Onsager's bound for 90 fermions with three internal states around a charge 90

In atomic units and in the continuum, 90 fermions of unit mass, each with three internal states, around a fixed charge 90 have H = Σ (pᵢ²/2 − 90/rᵢ) + Σ 1/rᵢⱼ, with 4005 pairs. Bound the lowest energy E.

Final and intermediate bounds are rounded outwards (lower ones down, upper ones up), with their coefficients rounded in the safe direction. Gaps and percentages come from the printed numbers.

1. Bare shells. The repulsion is positive and can be dropped. The levels −4050/n², with 3n² places each, fill as 3, 12, 27, 48, so E ≥ −4050·(3 + 12/4 + 27/9 + 48/16) = −48600.

2. Screened shells. Let v = δ/(e^(δr) − 1). Lowering the centrifugal 1/r² to v² + δv makes −90v solvable (Eckart), with levels −(90/n − nδ/2)²/2 for all ℓ < n. Once n²δ ≥ 180 a level counts as 0, which is higher. Their filled sum is at least
S = −(3/2)(90 − δ/2)² − 6(45 − δ)² − (27/2)(30 − 3δ/2)² − 24(45/2 − 2δ)² = −48600 + 4050δ − 531δ²/4.
A cloud with potential Q(1/r − v) turns p²/2 − 90/r into Q/90 of the screened operator plus 1 − Q/90 of the bare one, and each is filled separately.

3. One kernel for everything. The kernel w = 1/r − v has a positive Fourier transform (Mathieu's inequality), and w(0) = δ/2. So the w-energy of 90 unit charges and a central −Q, self-energies included, isn't negative: Σ 1/rᵢⱼ ≥ QΣ w(rᵢ) − (90 + Q²)δ/4. Here and below, the rows show the best Q from a scan of integers, and a few others.
Q = 45: E ≥ (1/2)S − (1/2)·48600 − (90/4 + 2025/4)δ ≥ −48600 + 1496δ − 66.38δ², at least −40180 for δ = 11.
Q = 61: E ≥ (61/90)S − (29/90)·48600 − (90/4 + 3721/4)δ ≥ −48600 + 1792δ − 89.98δ², at least −39680 for δ = 10.
Q = 90: E ≥ S − (90/4 + 8100/4)δ ≥ −48600 + 2002δ − 132.8δ², at least −41060 for δ = 7.5.

4. Onsager's inequality. The kernel (1 − e^(−μr))/r < 1/r is positive definite, and completing its square about a potential u(r)/r with u(0) = 0 gives Σ 1/rᵢⱼ ≥ Σ u(rᵢ)/rᵢ − ½∫(u′² + u″²/μ²)dr − 45μ. For u = Q(1 − rv) the integral term is Q²(δ + δ³/(5μ²))(15 − π²)/36, and (15 − π²)/36 < 1/7. The best μ/δ is near (2Q²/1575)^(1/3).
Q = 45, μ = 1.4δ: E ≥ (1/2)S − (1/2)·48600 − (2025/7 + 2025/(35·1.4²) + 90·1.4/2)δ ≥ −48600 + 1643δ − 66.38δ², at least −38450 for δ = 12.
Q = 67, μ = 1.8δ: E ≥ (67/90)S − (23/90)·48600 − (4489/7 + 4489/(35·1.8²) + 90·1.8/2)δ ≥ −48600 + 2253δ − 98.83δ², at least −35780 for δ = 11.
Q = 90, μ = 2.2δ: E ≥ S − (8100/7 + 8100/(35·2.2²) + 90·2.2/2)δ ≥ −48600 + 2746δ − 132.8δ², at least −34420 for δ = 10.

5. A trial state. For this bound, take the filling 1s³ 2p⁹ 2s³ 3d¹⁵ 3s³ 3p⁹ 4f²¹ 4s³ 4p⁹ 4d¹⁵, which needn't be the atom's own. Average over determinants and drop exchange. By Newton's theorem each pair repels by at most ⟨1/r⟩ of its later member, so each subshell sees a point charge Z* and can be hydrogenic. Within a nodeless one there is a further factor 1 − C(4n, 2n)/16ⁿ, at most 5/8 for 1s, 0.73 for 2p, 0.78 for 3d and 0.81 for 4f. Some combination of hydrogenic 3d and 4d is orthogonal to the 3d already chosen, and serves as 4d with energy at most −Z*²/32; likewise for 2s, 3s, 3p, 4s and 4p.
1s³: Z* = 90 − 5/8 = 89.375, energy −3·89.375²/2 ≤ −11981
2p⁹: Z* = 90 − 3 − 4·0.73 = 84.08, energy −9·84.08²/8 ≤ −7953
2s³: Z* = 90 − 12 − 1 = 77, energy −3·77²/8 ≤ −2223
3d¹⁵: Z* = 90 − 15 − 7·0.78 = 69.54, energy −15·69.54²/18 ≤ −4029
3s³: Z* = 90 − 30 − 1 = 59, energy −3·59²/18 ≤ −580
3p⁹: Z* = 90 − 33 − 4 = 53, energy −9·53²/18 ≤ −1404
4f²¹: Z* = 90 − 42 − 10·0.81 = 39.9, energy −21·39.9²/32 ≤ −1044
4s³: Z* = 90 − 63 − 1 = 26, energy −3·26²/32 ≤ −63
4p⁹: Z* = 90 − 66 − 4 = 20, energy −9·20²/32 ≤ −112
4d¹⁵: Z* = 90 − 75 − 7 = 8, energy −15·8²/32 = −30
The sum is −29419, and rounding up, E ≤ −29410.

Result: −34420 ≤ E ≤ −29410. Relative to the trial state's total binding, 29410, the gaps are 65.2% (no repulsion), 34.9% (Onsager, one kernel) and 17.0% (Onsager). Screening with Q = 90 closes 73.9% of the first gap.

Uncertified slack: at Q = 90 and δ = 10 the true one-particle levels are 1s³ −3613, 2s³ −613, 2p⁹ −604, 3s³ −113, 3p⁹ −105, 3d¹⁵ −90, 4s³ −3.1, with 45 left near zero. They sum to about −20757, against S ≈ −21375, so step 2 loses 618. A numerical mean field with exchange gives −31095, which is 1685 below the trial bound. That leaves 2707 of the gap 5010 to Onsager's step and that estimate's own error.

Second case. 90 fermions of unit mass, each with three internal states, around a fixed charge 92 have H = Σ (pᵢ²/2 − 92/rᵢ) + Σ 1/rᵢⱼ, with 4005 pairs.

1. Bare shells. The levels −4232/n², with 3n² places each, fill as 3, 12, 27, 48, so E ≥ −4232·(3 + 12/4 + 27/9 + 48/16) ≥ −50790.

2. Screened shells. Their filled sum is at least
S = −(3/2)(92 − δ/2)² − 6(46 − δ)² − (27/2)(92/3 − 3δ/2)² − 24(23 − 2δ)² = −50784 + 4140δ − 531δ²/4.

3. Onsager's inequality. The kernel (1 − e^(−μr))/r < 1/r is positive definite, and completing its square about a potential u(r)/r with u(0) = 0 gives Σ 1/rᵢⱼ ≥ Σ u(rᵢ)/rᵢ − ½∫(u′² + u″²/μ²)dr − 45μ. The best μ/δ is near (2Q²/1575)^(1/3).
Q = 45, μ = 1.4δ: E ≥ (45/92)S − (47/92)·50790 − (2025/7 + 2025/(35·1.4²) + 90·1.4/2)δ ≥ −50790 + 1643δ − 64.94δ², at least −40410 for δ = 13.
Q = 67, μ = 1.8δ: E ≥ (67/92)S − (25/92)·50790 − (4489/7 + 4489/(35·1.8²) + 90·1.8/2)δ ≥ −50790 + 2253δ − 96.68δ², at least −37680 for δ = 12.
Q = 90, μ = 2.2δ: E ≥ (45/46)S − (1/46)·50790 − (8100/7 + 8100/(35·2.2²) + 90·2.2/2)δ ≥ −50790 + 2746δ − 129.9δ², at least −36310 for δ = 11.
Q = 92, μ = 2.2δ: E ≥ S − (8464/7 + 8464/(35·2.2²) + 90·2.2/2)δ ≥ −50790 + 2781δ − 132.8δ², at least −36260 for δ = 10.

4. A trial state.
1s³: Z* = 92 − 5/8 = 91.375, energy −3·91.375²/2 ≤ −12524
2p⁹: Z* = 92 − 3 − 4·0.73 = 86.08, energy −9·86.08²/8 ≤ −8335
2s³: Z* = 92 − 12 − 1 = 79, energy −3·79²/8 ≤ −2340
3d¹⁵: Z* = 92 − 15 − 7·0.78 = 71.54, energy −15·71.54²/18 ≤ −4264
3s³: Z* = 92 − 30 − 1 = 61, energy −3·61²/18 ≤ −620
3p⁹: Z* = 92 − 33 − 4 = 55, energy −9·55²/18 ≤ −1512
4f²¹: Z* = 92 − 42 − 10·0.81 = 41.9, energy −21·41.9²/32 ≤ −1152
4s³: Z* = 92 − 63 − 1 = 28, energy −3·28²/32 ≤ −73
4p⁹: Z* = 92 − 66 − 4 = 22, energy −9·22²/32 ≤ −136
4d¹⁵: Z* = 92 − 75 − 7 = 10, energy −15·10²/32 ≤ −46
The sum is −31002, and rounding up, E ≤ −31000.

Result: −36260 ≤ E ≤ −31000. Relative to the trial state's total binding, 31000, the gaps are 63.8% (no repulsion) and 17.0% (Onsager). Screening with Q = 92 closes 73.4% of the first gap.

Uncertified slack: at Q = 92 and δ = 10 the true one-particle levels are 1s³ −3785, 2s³ −648, 2p⁹ −640, 3s³ −123, 3p⁹ −115, 3d¹⁵ −100, 4s³ −4.5, 4p⁹ −0.68, with 36 left near zero. They sum to about −21983, against S ≈ −22659, so step 2 loses 676. A numerical mean field with exchange gives −32762, which is 1762 below the trial bound. That leaves 2822 of the gap 5260 to Onsager's step and that estimate's own error.